The anatomy of a DQG certificate for the triplet Tl⁻ ion, (4e, 10o)

H is the Coulomb Hamiltonian of 4 electrons in the 10 natural orbitals of a ³B₃g CASSCF/def2-SVP (core potential on Tl) solution, with 9 inner orbitals (3 ag, 1 b₁g, 1 b₂g, 1 b₃g, 1 b₁u, 1 b₂u, 1 b₃u) kept full. This finite model is defined by its integrals in double precision, and its lower bounds say nothing about the continuum.

Orbitals (D2h labels; outer means beyond the valence shells):
1 (ag): 6s
2 (b₁u), 3 (b₂u), 4 (b₃u): 6p
5 (ag): outer s
6 (ag), 7 (b₃g), 8 (b₁g), 9 (b₂g), 10 (ag): outer d

The determinant Φ with occupations |2110000000⟩ and unpaired spins up lies at −171.4981 hartree. E is H's lowest triplet eigenvalue, in millihartree (mEh) from there, and −E will be called the correlation energy. Which spin and symmetry blocks of the D, Q and G conditions carry the lower bound, and which squares hold its slack?

Energy bounds are rounded outwards (lower ones down, upper ones up). The gaps and percentages that follow come from the printed numbers, except the channels' shares in Φ and Ψ, which are rounded to add up to 100%.

⟨H⟩ is linear in the one- and two-electron density matrices (the moments), so its minimum under conditions that every state obeys is a lower bound, here certified in interval arithmetic. The minimizing moments are called the optimum. With annihilators a, occupations n = a†a and their total N, ⟨B†B⟩ ≥ 0 for any linear combination B of monomials aa (D), a†a† (Q) or a†a (G). For aaa (T1) or a†aa (T2), the three-electron terms cancel in ⟨B†B + BB†⟩ ≥ 0. T2′ is ⟨B†B + CC†⟩ ≥ 0, where C is of type a†aa and B adds single annihilators to it. The moments are averaged over the triplet (Φ's and Ψ's below, too), and obey the sum rules ⟨S²⟩ = 2 and ⟨X(N − 4)⟩ = 0 for X = 1 or a†a. So the 4 electrons form 2 singlet and 4 triplet pairs, and the 16 holes 35 and 85. The singlet operators are P(p,q) = (a_p↑a_q↓ + a_q↑a_p↓)/√2, P(p,p) = a_p↑a_p↓ and C(p,q) = (a†_p↑a_q↑ + a†_p↓a_q↓)/√2, and the triplets are represented by R(p,q) = a_p↑a_q↑ and M(p,q) = a†_p↑a_q↓. Each condition thus splits into a singlet and a triplet channel, which are matrices with a row for each operator.

Full CI (126 ³B₃g functions) gives a state Ψ with the leading weights |2110000000⟩ 0.962, |0112000000⟩ 0.013, |1110100000⟩ 0.0052, |1101000100⟩ 0.0040, |1011000010⟩ 0.0040, |1110010000⟩ 0.0039 and occupations 1.948, 0.994, 0.994, 0.035, 0.007, 0.006, 0.006, 0.005, 0.005, 0.001. Ψ proves E ≤ −30.8054 and is numerically exact, so a lower bound's gap to that is its own slack. DQG gives E ≥ −37.36 in 0.1 s, a gap of 6.5546 mEh, or 21% of the correlation energy.

The multipliers found write H − L = Σ w B†B, with L the bound and w ≥ 0 in mEh, up to the sum rules and the spin average. So in Φ the squares add up to −L = 37.36 mEh. These are the largest, with the leading terms of each normalized B (all such details are uncertified).
block | terms of B that annihilate Φ | its other terms | w | ⟨B†B⟩ in Φ | product
G singlet B₃u | 0.56 C(1,4) − 0.46 C(2,9) − 0.46 C(3,8) + … | 0.11 C(4,1) − 0.05 C(8,3) − 0.05 C(9,2) | 707 | 0.015 | 10.6
D singlet Ag | 0.50 P(4,4) + 0.42 P(1,10) + 0.38 P(8,8) + … | 0.13 P(1,1) | 341 | 0.016 | 5.46
G singlet B₁u | 0.54 C(2,6) + 0.54 C(3,7) − 0.44 C(1,2) + … | −0.08 C(2,1) + 0.05 C(6,2) + 0.05 C(7,3) + 0.03 C(5,2) | 669 | 0.0062 | 4.15
G singlet B₂u | 0.54 C(2,7) − 0.54 C(3,6) − 0.44 C(1,3) + … | −0.08 C(3,1) − 0.05 C(6,3) + 0.05 C(7,2) + 0.03 C(5,3) | 669 | 0.0062 | 4.15
That is 65% of the sum.

In Ψ they add up to the gap, and the bound would be exact if every B annihilated Ψ. These are the largest there.
block | terms of B that annihilate Φ | its other terms | w | ⟨B†B⟩ in Ψ | product
G triplet Ag | 0.89 M(1,1) − 0.31 M(10,10) − 0.24 M(5,5) + … | none above 0.01 | 85.8 | 0.0077 | 0.661
D singlet Ag | 0.50 P(4,4) + 0.42 P(1,10) + 0.38 P(8,8) + … | 0.13 P(1,1) | 341 | 0.0016 | 0.546
G singlet B₁u | 0.54 C(2,6) + 0.54 C(3,7) − 0.44 C(1,2) + … | −0.08 C(2,1) + 0.05 C(6,2) + 0.05 C(7,3) + 0.03 C(5,2) | 669 | 0.00062 | 0.415
G singlet B₂u | 0.54 C(2,7) − 0.54 C(3,6) − 0.44 C(1,3) + … | −0.08 C(3,1) − 0.05 C(6,3) + 0.05 C(7,2) + 0.03 C(5,3) | 669 | 0.00062 | 0.415
That is 31% of the sum.

Each channel's share of those two sums, over all its squares before rounding, and the bound without it:
channel | rows | in Φ | in Ψ | E ≥ without it | factor on the gap
D singlet | 55 | 31% | 30% | −60.8 | ×4.58
D triplet | 45 | 1% | 8% | −43.83 | ×1.99
Q singlet | 55 | 3% | 3% | −38.23 | ×1.13
Q triplet | 45 | < 1% | < 1% | −37.36 | ×1.00
G singlet | 100 | 53% | 36% | −80.1 | ×7.52
G triplet | 100 | 12% | 23% | −39.74 | ×1.36

Without the G singlet, the optimum violates G, for example on orbitals 1 [6s] and 2 [6p]. For B = a†₁↑a₂↑, B†B = (1−n₁↑)n₂↑ = n₂↑ − n₁↑n₂↑ has the mean 0.012 in Ψ, but −0.020 in that optimum.

Without the D singlet, the optimum violates D, for example on orbitals 3, 4 [6p]. Take B₁ = a₃↓a₃↑ and B₂ = a₄↓a₄↑.
rounded mean of | Ψ | optimum
B₁†B₁ = n₃↑n₃↓ | 0.002 | −0.013
B₂†B₂ = n₄↑n₄↓ | 0.013 | −0.032
B₁†B₂ = a†₃↑a†₃↓a₄↓a₄↑ | 0.000 | −0.125
The last column's −0.032 for B₂ is already impossible, and the cross term makes it worse. For B = B₁ + B₂, ⟨B†B⟩ = −0.013 − 0.032 − 2×0.125 = −0.295, against 0.015 in Ψ.

Without the D triplet, the optimum violates D, for example on orbitals 2 [6p] and 9 [outer d]. For B = a₉↑a₂↑, B†B = n₂↑n₉↑ has the rounded mean 0.000 in Ψ, but −0.003 in that optimum.

Without the G triplet, the optimum violates G, for example on orbital 1 [6s]. For B = a†₁↑a₁↓, B†B = (1−n₁↑)n₁↓ = n₁↓ − n₁↑n₁↓ has the mean 0.011 in Ψ, but −0.016 in that optimum.

Without the Q singlet, the optimum violates Q, for example on orbitals 1 [6s] and 2 [6p]. Take B₁ = a†₁↑a†₁↓ and B₂ = a†₂↑a†₂↓.
rounded mean of | Ψ | optimum
B₁†B₁ = (1−n₁↑)(1−n₁↓) = 1 − n₁↑ − n₁↓ + n₁↑n₁↓ | 0.016 | 0.032
B₂†B₂ = (1−n₂↑)(1−n₂↓) = 1 − n₂↑ − n₂↓ + n₂↑n₂↓ | 0.008 | 0.014
B₁†B₂ = a₁↓a₁↑a†₂↑a†₂↓ = a†₂↑a†₂↓a₁↓a₁↑ | 0.000 | −0.037
In the last column the cross term's size exceeds the Cauchy–Schwarz limit √(0.032×0.014) = 0.021. For B = B₁ + B₂, ⟨B†B⟩ = 0.032 + 0.014 − 2×0.037 = −0.028, against 0.024 in Ψ.

Dropping a single symmetry block of G gives these lower bounds, and factors on the gap.
symmetry | rows | singlet | triplet
Ag | 22 | −37.96 (×1.09) | −38.68 (×1.20)
B₁g | 12 | −37.58 (×1.03) | −37.36 (×1.00)
B₂g | 12 | −37.58 (×1.03) | −37.36 (×1.00)
B₃g | 12 | −37.62 (×1.04) | −37.65 (×1.04)
Au | 6 | −37.47 (×1.02) | −37.36 (×1.00)
B₁u | 12 | −46.34 (×2.37) | −37.48 (×1.02)
B₂u | 12 | −46.34 (×2.37) | −37.48 (×1.02)
B₃u | 12 | −55.6 (×3.78) | −37.44 (×1.01)

Adding three-index channels to DQG, one at a time:
added | rows | E ≥ | gap closed | seconds
T1 doublet | 330 | −36.16 | 18% | 0.3
T1 quartet | 120 | −37.36 | 0% | 0.2
T2′ doublet | 1010 | −30.9886 | 97% | 2.2
T2′ quartet | 450 | −35.86 | 23% | 0.4
all four | 1910 | −30.9885 | 97% | 2.9